Weighted clusters for the spin-1/2 ring-exchange model on the triangle-decorated fluorite net, J = (0.2, 1, 0.4), K = 0.2

Spins 1/2 sit on the infinite fluorite net with an extra site joined to both ends of every bond. Its 3D cell has eleven sites (A, B1, B2, C1 to C8), and B1(1,0,0) is B1 shifted by (1,0,0) cells. Each cell's 24 bonds form three symmetry classes:
class 1, J₁ = 0.2: A–B1, A–B1(1,0,0), A–B1(0,1,0), A–B1(0,0,−1), A–B2, A–B2(−1,0,0), A–B2(0,−1,0), A–B2(0,0,1) (original bonds, making a connected net)
class 2, J₂ = 1: A–C1, A–C2, A–C3(0,0,−1), A–C4, A–C5, A–C6, A–C7, A–C8 (making eight-arm stars)
class 3, J₃ = 0.4: B1–C2(−1,0,0), B1–C3, B1–C5(0,−1,0), B1–C8, B2–C1(1,0,0), B2–C4(0,1,0), B2–C6, B2–C7(0,0,−1) (making four-arm stars)
H = Σ J Sᵢ·Sⱼ + K Σ R counts each bond once, with K = 0.2 and ħ = 1. Each cell has a term R on the rings A–B1–A(0,0,1)–B2(0,0,1), A–B1(0,1,0)–A(0,1,0)–B2, A–B1(0,1,0)–A(0,1,1)–B2(0,0,1), A–B1(1,0,0)–A(1,−1,0)–B2(0,−1,0), A–B1(1,0,0)–A(1,0,0)–B2 and A–B1(1,0,0)–A(1,0,1)–B2(0,0,1). It is the cyclic permutation of the four spins plus its inverse. Bound the ground-state energy per site, e.

Bounds are rounded outwards (lower ones down, upper ones up). Unless stated otherwise, gaps and percentages come from the printed numbers.

Let c₁, c₂, c₃ be the means of ⟨S·S⟩ over each class and r that of ⟨R⟩ over the rings. Then e = (8/55)c₁ + (8/11)c₂ + (16/55)c₃ + (6/55)r. One bond has S·S = −3/4, 1/4 at total spin 0, 1, with levels −0.15, 0.05 in class 1; −0.75, 0.25 in class 2; −0.3, 0.1 in class 3. R lies between −2 and 2. Term by term, e ≥ −(8/11) × 0.15 − (8/11) × 0.75 − (8/11) × 0.3 − (6/11) × 0.4 > −1.0910.

Any state bounds e from above. These repeat a unit along the given cell vectors, perhaps with commuting or disjoint gates on top, so that interval arithmetic can evaluate them on the infinite lattice.
optimized unit | repeated by | e ≤
22 unentangled spins | (1,0,0) (1,−1,1) (0,1,1) | −0.2140
one 12-site and one 10-site cluster | (1,0,0) (1,−1,1) (0,1,1) | −0.2568
one 12-site and one 10-site cluster joined by four 4-site gates | (1,0,0) (1,−1,1) (0,1,1) | −0.2663

For Anderson's cluster bound, spread one cell's total couplings, 1.6 for c₁, 8 for c₂, 3.2 for c₃ and 1.2 for r, over the matching terms in a cluster, to make an operator W. Averaged over its symmetry copies, ⟨W⟩ = 11e in the ground state, so e ≥ λ/11 for its lowest eigenvalue λ. The weights can be tuned, and other terms added with weights that cancel over equivalent places, since neither changes that average. These are five of 30 clusters tried with tuned weights, each the best trade-off of bound and simplicity in its size range, except III, picked as a weaker contrast:
I, a class-1 square with four of its 36 neighbours: A, B1, A(−1,0,0), B2(−1,0,0), C1, C8, C2(−1,0,0), C6(−1,0,0)
II, a class-1 hexagon with four of its 52 neighbours: A, B1, A(−1,0,0), B1(−1,1,0), A(−1,1,0), B1(0,1,0), B2(−1,0,0), C4(−1,1,0), C2(−1,1,0), C8(−1,1,0)
III, a class-1 square with eight of its 36 neighbours: A, B1, A(−1,0,0), B2(−1,0,0), C1, C8, C2(−1,0,0), C6(−1,0,0), C3, C5(0,−1,0), C4(−1,1,0), C7(−1,0,−1)
IV, C1 with its two neighbours and ten further sites: C1, A, B2(−1,0,0), C2, C5, C8, C3(0,0,−1), B1, B1(0,1,0), B1(0,0,−1), A(−1,0,0), A(−1,1,0), A(−1,0,−1)
V, C1 with its two neighbours and eleven further sites: C1, A, B2(−1,0,0), C2, B1(1,0,0), C5, C8, C3(0,0,−1), B1, B1(0,1,0), B1(0,0,−1), A(−1,0,0), A(−1,1,0), A(−1,0,−1)

The table has certified lower bounds on e, with the number of free weights in brackets. The gap is from a row's best bound to the best trial state's energy, relative to 0.2936, that state's depth below the infinite-temperature energy 3/110.
cluster | sites | bonds by class | equal weights | tuned weights | added pair terms | added four-site terms | gap | seconds
I | 8 | 4+4+4 | −0.4939 | none free | none free | none free | 78% | 0.1
II | 10 | 9+3+3 | −0.5433 | −0.4200 (7) | −0.4176 (13) | −0.4057 (67) | 47% | 2
III | 12 | 4+4+8 | −0.5039 | −0.4869 (1) | −0.4820 (4) | −0.4761 (18) | 71% | 1
IV | 13 | 10+5+4 | −0.4928 | −0.3810 (6) | −0.3734 (11) | −0.3630 (56) | 33% | 10
V | 14 | 11+5+5 | −0.4949 | −0.3720 (8) | −0.3623 (16) | not run | 33% | 3
On V, tuned weights close 54% of the gap from −0.4949 and added pair terms 4.2%. The 10 sites of II beat the 12 of III by 0.0704.

Number the sites of V from 1 to 14. Each row's terms share its weight evenly.
for | terms | equal weight | mean in a ground state of that W | tuned weight
c₁ | 2–3 | 8/55 | 0.141 | 0.229
c₁ | 2–5 | 8/55 | 0.202 | 1.149
c₁ | 2–9, 2–10, 2–11 | 24/55 | 0.111 | 2.326
c₁ | 3–12, 3–13, 3–14 | 24/55 | −0.270 | −0.946
c₁ | 9–12, 10–13, 11–14 | 24/55 | −0.574 | −1.158
c₂ | 1–2 | 1.6 | −0.363 | 1.431
c₂ | 2–4 | 1.6 | −0.264 | 1.844
c₂ | 2–6, 2–7, 2–8 | 4.8 | −0.326 | 4.725
c₃ | 1–3 | 0.64 | −0.349 | 0.654
c₃ | 4–5 | 0.64 | −0.613 | 0.674
c₃ | 6–10, 7–9, 8–11 | 1.92 | −0.349 | 1.872
r | 12–9–2–3, 13–10–2–3, 14–11–2–3 | 1.2 | −1.101 | 1.2
Equal weights let c₁ be −0.574 on 9–12 but 0.202 on the equivalent 2–5. Tuning gives these two terms the weights −0.39 and 1.1, and both means become −0.068 in a mixture of the tuned W's lowest states. For total Sᶻ = 2, 3, 4, 5, 6, W's lowest levels are −4.0910, −4.0910, −4.0910, −3.9780, −3.5537, and no other sector goes below the least of them. With these rounded weights, interval Cholesky factorization proves W ≥ −4.0910, so e ≥ −0.3720.

That optimum still tells apart operators that the lattice makes equivalent. Added terms equalize the sets (a), (b) and (c) in turn, each the best of up to four tried, using three of the eight further free weights.
set | added terms | mean just before its turn | weight
(a) | S·S on 2–12, 2–13, 2–14 | −0.154 | −0.354
(a) | S·S on 12–13, 12–14, 13–14 | 0.148 | 0.354
(b) | S·S on 1–9, 1–10, 1–11 | 0.092 | 0.379
(b) | S·S on 3–6, 3–7, 3–8 | 0.053 | −0.379
(c) | S·S on 1–5 | 0.062 | 0.129
(c) | S·S on 3–4 | −0.012 | −0.129
The twelve earlier weights are now −0.176, 1.415, 2.764, −0.941, −1.462, 1.347, 1.871, 4.782, 0.699, 0.713, 1.788, 1.2. With this rounding, W ≥ −4.0168, so e ≥ −0.3652, a gain of 0.0068. With unrounded weights, the three steps bring 82.6%, 10.8% and 6.6% of the gain. The table's −0.3623 comes from a separate certificate, with all 16 free weights tuned to seven decimals.

The best lower bound is the table's entry for V with added pair terms, whose certificate isn't printed. So −0.3623 ≤ e ≤ −0.2663, which is 0.0523 to 0.1483 below the unentangled state's −0.2140.
uncertified mean | optimum of cluster V | best trial state | difference × coefficient in e
c₁ | −0.0835 | −0.0126 | 0.0103
c₂ | −0.2492 | −0.2811 | −0.0232
c₃ | −0.2117 | −0.1535 | 0.0169
r | −0.9831 | −0.1419 | 0.0918
The last column adds up to 0.0958, which differs from cluster V's gap of 0.0960 owing to rounding.

Retuning cluster IV, without added terms, at other values of K gives these bounds, beside its uncertified means:
K | e ≥ | c₁ | c₂ | c₃ | r
−0.4 | −0.7514 | 0.24 | −0.33 | −0.44 | 1.90
−0.2 | −0.5485 | 0.22 | −0.33 | −0.49 | 1.80
0 | −0.3671 | 0.18 | −0.31 | −0.58 | 1.45
0.4 | −0.5123 | −0.12 | −0.20 | −0.22 | −1.32
0.6 | −0.6634 | −0.13 | −0.16 | −0.20 | −1.43
1 | −0.9890 | −0.14 | −0.12 | −0.15 | −1.53
Used as a trial state at another K, the original ground state has energy e + ((6/11)r)(K − 0.2), which can't be below that row's bound. Since e ≤ −0.2663, K = 1 gives r ≥ (−0.9890 + 0.2663)/(24/55) ≥ −1.657 and K = 0 gives r ≤ (−0.3671 + 0.2663)/(−6/55) ≤ 0.924.